Electrons at fillings 1/5, 3/8 and 3/5 of the lowest Landau level, with softened Coulomb repulsion

Spin-polarized electrons on the infinite plane are confined to the lowest Landau level, with ν particles per flux quantum. Lengths are in magnetic lengths ℓ, and energies in e²/ℓ. The Coulomb law is softened over a length 3. The pair potential is v(r) = 1/√(r² + 9), with transform v̂(k) = 2π exp(−3k)/k. We bound ε, the least interaction energy per particle less the uniform mean field, in this projected model.

Bounds are rounded outwards: lower ones and their terms down, and upper ones (the trial states' energies) up. Gaps and percentages come from the printed numbers.

The guiding centres Rⱼ have a structure factor s = ⟨|Σⱼ exp(ik·Rⱼ)|²⟩/N ≥ 0, averaged over angles and without the mean density's peak. Write x = k² and [f] = ∫s f exp(−x/2) dx. A particle has on average aₘ = 2ν − 2(−1)ᵐ + [Lₘ] ≥ 0 partners of relative angular momentum m, with Laguerre's Lₘ(x). The statistics make aₘ = 0 for even m. Pairs of holes can't be negative in number either, so aₘ ≥ 8 − 4/ν for odd m. With U = v̂/(4π), ε = ε₀ + [U]/2, where ε₀ = −½∫U exp(−x/2) dx = −0.15230, rounded down. Since s ≥ 0, any W ≤ U has [W] ≤ [U]. A certificate is a W whose moment the constraints bound from below. Interval arithmetic proves each inequality for all x > 0.

Those are the pair constraints. For three-fermion operators O, ⟨O†O + OO†⟩ ≥ 0 gives matrix conditions on the same unknowns. T2 is for a pair with odd m and a hole with angular momentum j about it, up to some m + j. Its diagonal is aₘ/4 + [ψ] ≥ 1, where ψ = 2(i!/(i + l)!) xˡ Lᵢ⁽ˡ⁾(x)² exp(−x/2), i = min(m, j) and l = |m − j|. T1 is for three particles, up to some total angular momentum, and starts with 3a₁ + a₃ ≥ 16 − 16/(3ν).

ν = 1/5.
W = 0.02748L₀ + 0.01521L₁ + 0.00765L₂ + 0.00363L₃ + 0.0014L₄ + 0.00043L₅ = 0.0558 − 0.04915x + 0.03124x²/2 − 0.01353x³/6 + 0.00355x⁴/24 − 0.00043x⁵/120 ≤ U

x | 0.5 | 1 | 1.5 | 2 | 4 | 5.7 | 10 | 13.8
U | 0.08476 | 0.02489 | 0.01036 | 0.00508 | 0.00062 | 0.00016 | 0.00001 | 2×10⁻⁶
W | 0.03486 | 0.02016 | 0.01033 | 0.00419 | −0.00100 | 0.00011 | −0.00787 | −0.00297

So [W] = 0.03452 − 0.1116ν + 0.01521a₁ + 0.00363a₃ + 0.00043a₅, and ε ≥ −0.15230 + 0.00610 = −0.14620.

ν = 3/8.
W = 0.0074L₀ + 0.00279L₁ + 0.00076L₂ + 0.00014L₃ = 0.01109 − 0.00473x + 0.00118x²/2 − 0.00014x³/6 ≤ U

x | 0.5 | 1 | 2 | 2.9 | 4 | 7 | 11.1 | 15
U | 0.08476 | 0.02489 | 0.00508 | 0.00177 | 0.00062 | 0.00007 | 0.00001 | 1×10⁻⁶
W | 0.00887 | 0.00693 | 0.00380 | 0.00177 | 0.00012 | −0.00111 | −0.00063 | −0.00586

So [W] = 0.01046 − 0.02218ν + 0.00279a₁ + 0.00014a₃, and ε ≥ −0.15230 + 0.00107 = −0.15123.

ν = 3/5.
W = 0.00616L₀ + 0.00211L₁ + 0.00043L₂ − 0.0001L₄ = 0.0086 − 0.00257x − 0.00017x²/2 + 0.0004x³/6 − 0.0001x⁴/24 ≤ U

x | 0.5 | 1 | 2 | 2.9 | 4 | 9.1 | 15
U | 0.08476 | 0.02489 | 0.00508 | 0.00177 | 0.00062 | 0.00002 | 1×10⁻⁶
W | 0.00730 | 0.00601 | 0.00359 | 0.00176 | 0.00016 | −0.00016 | −0.03501

So [W] ≥ 0.00125 + 0.00211(a₁ − 4/3), and ε ≥ −0.15230 + 0.00062 = −0.15168.

Upper bounds come from Hartree–Fock states. Uniform occupation gives νε₀, and each density wave adds its direct energy less its exchange.

State | ν = 1/5 | ν = 3/8 | ν = 3/5
uniform occupation | −0.0304 | −0.0571 | −0.0913
stripes | −0.1252 (period 6) | −0.1357 (period 5.1) | −0.1418 (period 5.1)
triangular Wigner crystal | −0.1393 | −0.1422 | −0.1456 (of holes)
triangular crystal of 2-particle bubbles | −0.1257 | −0.1403 | −0.1448 (of holes)

Optimized lower bounds follow, first from the pair constraints up to a given m, and last with one group of them left out.

Constraints | ν = 1/5 | ν = 3/8 | ν = 3/5 | Time
s ≥ 0 alone | −0.1523 | −0.1523 | −0.1523 | –
m ≤ 1 | −0.1501 | −0.1515 | −0.1519 | 0.04 s
m ≤ 3 | −0.1474 | −0.1513 | −0.1518 | 0.04 s
m ≤ 5 | −0.1462 | −0.1512 | −0.1517 | 0.04 s
m ≤ 7 | −0.1459 | −0.1512 | −0.1517 | 0.06 s
m ≤ 11 | −0.1459 | −0.1511 | −0.1517 | 0.1 s
m ≤ 15 | −0.1459 | −0.1511 | −0.1517 | 0.1 s
m ≤ 19 | −0.1458 | −0.1511 | −0.1517 | 0.1 s
pairs and T1 to 15 | −0.1458 | −0.1509 | −0.1515 | 0.2 s
pairs and T2 to 4 | −0.1458 | −0.1511 | −0.1517 | 0.2 s
pairs and T2 to 10 | −0.1457 | −0.1502 | −0.1509 | 0.8 s
pairs and T1 to 15 and T2 to 16 | −0.1454 | −0.1498 | −0.1507 | 1.5 s
m ≤ 19 without the statistics' zeros | −0.1459 | −0.1512 | −0.1518 | –
m ≤ 19 without aₘ ≥ 0 | −0.1517 | −0.1518 | −0.1517 | –
m ≤ 19 without hole pairs | – | – | −0.1520 | –

With gaps relative to the best trial state's gain over uniform occupation:
At ν = 1/5, −0.1454 ≤ ε ≤ −0.1393 (5.6%); T1 and T2 close 6.2% of the gap that pairs leave.
At ν = 3/8, −0.1498 ≤ ε ≤ −0.1422 (8.9%); T1 and T2 close 15% of the gap that pairs leave.
At ν = 3/5, −0.1507 ≤ ε ≤ −0.1456 (9.4%); T1 and T2 close 16% of the gap that pairs leave.

The first amplitudes at the relaxations' optima are uncertified, and 0 means under 0.0005.

m | 1 | 3 | 5 | 7
pseudopotential Vₘ | 0.251 | 0.207 | 0.180 | 0.161
ν = 1/5: aₘ with pair constraints | 0 | 0 | 0 | 0.83
with T1 and T2 | 0 | 0 | 0.38 | 1.01
in the best trial state | 0.01 | 0.17 | 0.71 | 1.38
ν = 3/8: aₘ with pair constraints | 0 | 1.37 | 4.63 | 0.57
with T1 and T2 | 0 | 2.54 | 1.84 | 0.78
in the best trial state | 0.46 | 1.80 | 2.13 | 1.34
ν = 3/5: aₘ with pair constraints | 1.33 | 2.70 | 4.18 | 1.49
with T1 and T2 | 1.42 | 3.14 | 2.58 | 1.91
in the best trial state | 1.72 | 2.67 | 2.74 | 2.19